Temple's bound for an excited level of LiH₃⁵⁺ as a piece of the face-centred cubic lattice

Nuclei 1–4, of charges 1, 1, 1, 3, are fixed at (0,1,0), (1,0,0), (1,1,1) and (2,2,1), in units of 1.5/√2. An electron in ℝ³, at distances r₁, …, r₄ from them, has H = −½Δ − 1/r₁ − 1/r₂ − 1/r₃ − 3/r₄ in atomic units. We enclose the lowest level E that transforms like x−y under Cs, about the centroid, from a trial function's mean ⟨H⟩ and variance σ².

Bounds are rounded outwards (lower ones down, upper ones up), and gaps come from the printed numbers. Each basis's ⟨H⟩ and Eckart's numerator are rounded up, and ρ and Eckart's denominator down.

The point group Cs makes the sites within {1,2} equivalent. The distances, which the sums use unrounded, are
site | to 1 | to 2 | to 3 | to 4 | others' charge/distance, summed
1 | 0 | 1.5 | 1.5 | 2.60 | 2.49
3 | 1.5 | 1.5 | 0 | 1.5 | 3.33
4 | 2.60 | 2.60 | 1.5 | 0 | 1.44

All trial functions below have E's symmetry. If ρ is at most the next level of that symmetry, then ⟨(H−E)(H−ρ)⟩ ≥ 0, so E ≥ ⟨H⟩ − σ²/(ρ − ⟨H⟩) once ⟨H⟩ < ρ. Birman–Schwinger with N Sturmian shells on each of the 4 sites and a bounded tail certifies these floors under the first three such levels:
N | lowest | second | third | time
2 | −3.47 | −3.16 | −2.42 | 10 ms
4 | −2.63 | −2.23 | −1.60 | 20 ms
6 | −2.58 | −2.10 | −1.56 | 40 ms
8 | −2.57 | −2.08 | −1.56 | 0.1 s
12 | −2.560 | −2.065 | −1.552 | 2.5 s
So take ρ = −2.07.

As a first trial function u, add up
8e^(−0.25rᵢ²) + 10e^(−1.2rᵢ²) + 3e^(−8rᵢ²) for i = 1, and its negative for i = 2.
With T = −½Δ and V = T − H, normalized u has ⟨T⟩ = 1.138, ⟨V⟩ = 3.323, ‖Tu‖² = 2.900, 2⟨Tu,Vu⟩ = 10.830 and ⟨V²⟩ = 13.204. So ⟨H⟩ is in [−2.185, −2.184] and σ² = ‖Hu‖² − ⟨H⟩² ≈ 2.900 − 10.830 + 13.204 − 4.770, from unrounded integrals, is at most 0.505, which gives E ≥ −2.185 − 0.505/0.114 ≥ −6.62.

Now give each site Gaussians with exponents 0.025×2.5ʲ, j = 0–32 for s, 0–16 for p, 0–7 for d and 2–5 for f, and keep their combinations of that symmetry; the interval integrals take 3.8 s. Temple uses the Ritz vector, and Lehmann's bound is Temple's maximized over the basis, which grows in j or in angular momentum, whichever gives the smaller σ². The split is the percentage of σ² within 0.08 of a site, from 0.08 to 0.8, and beyond 0.8 (uncertified).
basis | size | ⟨H⟩ | σ² ≤ | split | Temple | Lehmann | its gap/(−E)
s, j≤4 | 5 | −2.175 | 0.687 | 32/46/22 | −8.72 | −8.33 | 241%
sp, j≤4 | 30 | −2.517 | 0.345 | 20/59/21 | −3.29 | −3.13 | 24%
sp, j≤7 | 48 | −2.537 | 0.129 | 49/18/33 | −2.82 | −2.70 | 6.4%
sp, j≤11 | 72 | −2.537 | 0.0673 | 18/19/63 | −2.69 | −2.66 | 4.8%
spd, j≤11 | 144 | −2.55789 | 0.0144 | 81/6/13 | −2.5875 | −2.5664 | 0.33%
spd, j≤16 | 174 | −2.55789 | 0.00391 | 32/19/49 | −2.5660 | −2.5643 | 0.25%
spdf, j≤16 | 226 | −2.55823 | 0.00141 | 87/3/10 | −2.5612 | −2.5601 | 0.073%
spdf, j≤21 | 231 | −2.558237 | 0.000310 | 40/15/45 | −2.55888 | −2.55882 | 0.023%
spdf, j≤26 | 236 | −2.558237 | 0.000203 | 8/23/69 | −2.55866 | −2.55860 | 0.014%
spdf, j≤32 | 242 | −2.558237 | 0.000191 | 2/24/74 | −2.55863 | −2.55858 | 0.013%
In the last row Temple's bound is 0.000191/0.488 ≈ 0.00039 under ⟨H⟩, and beats the Sturmian floor −2.560.

Raising the top exponent from 58208 to 5.7×10⁶ divides σ² by 4.5 and lifts Temple's bound by 0.0023, while the unrounded ⟨H⟩ moves by less than 10⁻⁹. In the row spd, j≤11, Lehmann's vector cuts Temple's error, measured from −2.558237, 3.6-fold although only 79% of it is the wanted state; 21% is the last row's second Ritz state, at −2.06.

Leaving out some of the 242 functions moves the two unrounded bounds as follows:
left out | ⟨H⟩ rises by | Lehmann falls by
j>11 | 7.2×10⁻⁷ | 0.0034
exponents up to 0.0625 | 1.2×10⁻⁶ | 8.4×10⁻⁶
p | 0.035 | 0.073
d | 0.0087 | 0.053
f | 0.00034 | 0.0042
those on {1,2} | 0.013 | 0.0085
those on {3} | 0.0012 | 0.023
those on {4} | 0.040 | 0.023

The second level's floor from N = 2, −3.16, is under E itself and can't serve as ρ. With ρ = −2.23 from N = 4, Temple's last gap would be 0.00058 in place of 0.00039. Lehmann's method with two levels under ρ = −1.56 gives E ≥ −2.55841. Its floor for the second level of this symmetry, with the second Ritz value, puts that level in [−2.06065, −2.06047], which is [0.49758, 0.49794] above E. By Eckart's inequality, at most (⟨H⟩ − E)/(ρ − E) ≤ 0.00018/0.488 ≤ 0.00037 of the last Ritz vector's squared norm lies outside the true state. Altogether −2.55841 ≤ E ≤ −2.558237.